Local energies of the spin-½ Heisenberg bond-alternating chain

Each cell n ∈ ℤ has spins aₙ and bₙ of length ½ (ħ = 1), and

H = Σₙ [aₙ·bₙ + 1.5 bₙ·aₙ₊₁].

Bound the ground-state energy per cell, e, by Barta's inequality with Jastrow functions.

Bounds are rounded outwards (lower ones down, upper ones and ⟨H⟩ up), but a fraction's decimal after ≈ is rounded to the nearest. Gaps come from the printed bounds.

Turning every aₙ by π about z leaves no positive off-diagonal element. The ground state is then nonnegative, so for any ψ > 0, e is an average of the local energy Hψ/ψ per cell over configurations, and at least its minimum. A pattern lists the sites in the order a₁, b₁, a₂, … and repeats.

For ψ = 1 the local energy is 0.625 on ↑↑, −1.875 on ↑↓, −0.625 on ↑↑↑↓, −0.875 on ↑↑↓↓, −25/24 on ↑↑↑↓↑↓ and −29/24 on ↑↑↓↑↓↓, and a search of all patterns finds nothing lower than −1.875.

For ψ = Πₙ u^(2 aᶻₙbᶻₙ) v^(2 bᶻₙaᶻₙ₊₁), lowering aᶻₙ and raising bᶻₙ multiplies ψ by v^(−2bᶻₙ₋₁ + 2aᶻₙ₊₁); lowering bᶻₙ and raising aᶻₙ₊₁, by u^(−2aᶻₙ + 2bᶻₙ₊₁) (with the values before the move).

pattern | local energy | at u = 4/5, v = 3/5
↑↑ | 0.625 | 0.6250
↑↓ | −0.625 − 0.5v² − 0.75u² | −1.2850
↑↑↑↓ | −0.625 | −0.6250
↑↑↓↓ | −0.125 − 0.75u⁻² | −1.2969
↑↓↓↑ | 0.125 − 0.5v⁻² | −1.2639

Each piece of the local energy depends on at most four consecutive spins, so a configuration is a path through overlapping words, and the lowest is a cycle. The table shows a few, including the lowest from a search of them all, the pattern ↑↑↓↓, so e ≥ −83/64 ≈ −1.2969.

A matrix-product state of bond dimension 32 gives e ≤ −1.2010. Each row below optimizes one factor for every product of z components of its type and of even degree. Distances count places in the order above. The factors printed above were simplified, so a row of the same type can do better. A gap is the distance to −1.2010 as a fraction of |e| ≈ 1.2010.

products | factors | e ≥ | gap | some lowest patterns | ⟨H⟩ in ψ | time
pairs, distance ≤ 1 | 2 | −1.287 | 7.2% | ↑↓, ↓↑, ↑↑↓↓ | −0.995 | 0.01 s
pairs, distance ≤ 2 | 4 | −1.287 | 7.2% | ↑↓, ↓↑, ↑↑↓↓ | −0.775 | 0.02 s
pairs, distance ≤ 3 | 6 | −1.227 | 2.2% | ↑↓, ↓↑, ↑↑↓↓ | −1.096 | 0.03 s
pairs, distance ≤ 4 | 8 | −1.224 | 1.9% | ↑↓, ↓↑, ↑↓↓↑ | −1.079 | 0.04 s
pairs, distance ≤ 5 | 10 | −1.222 | 1.7% | ↑↓, ↓↑, ↑↓↓↑ | −1.092 | 0.1 s
pairs, distance ≤ 6 | 12 | −1.222 | 1.7% | ↑↓, ↓↑, ↑↓↓↑ | not computed | 0.4 s
degree ≤ 4, distance ≤ 3 | 8 | −1.223 | 1.8% | ↑↓, ↓↑, ↑↑↓↓ | −0.959 | 0.04 s
degree ≤ 4, distance ≤ 4 | 16 | −1.223 | 1.8% | ↑↓, ↓↑, ↑↑↑↓↓↓ | −0.936 | 0.1 s

So local energies and that state give −1.222 ≤ e ≤ −1.2010. The lower bound comes from the optimized factors of the row “pairs, distance ≤ 5”, by a separate certificate that is not printed. For comparison, locally translation-invariant density matrices on ten spins give e ≥ −1.2033 (0.6 s), a gap of 0.0023, which is 9.1 times narrower than the 0.0210 of local energies. Altogether, with those density matrices, −1.2033 ≤ e ≤ −1.2010.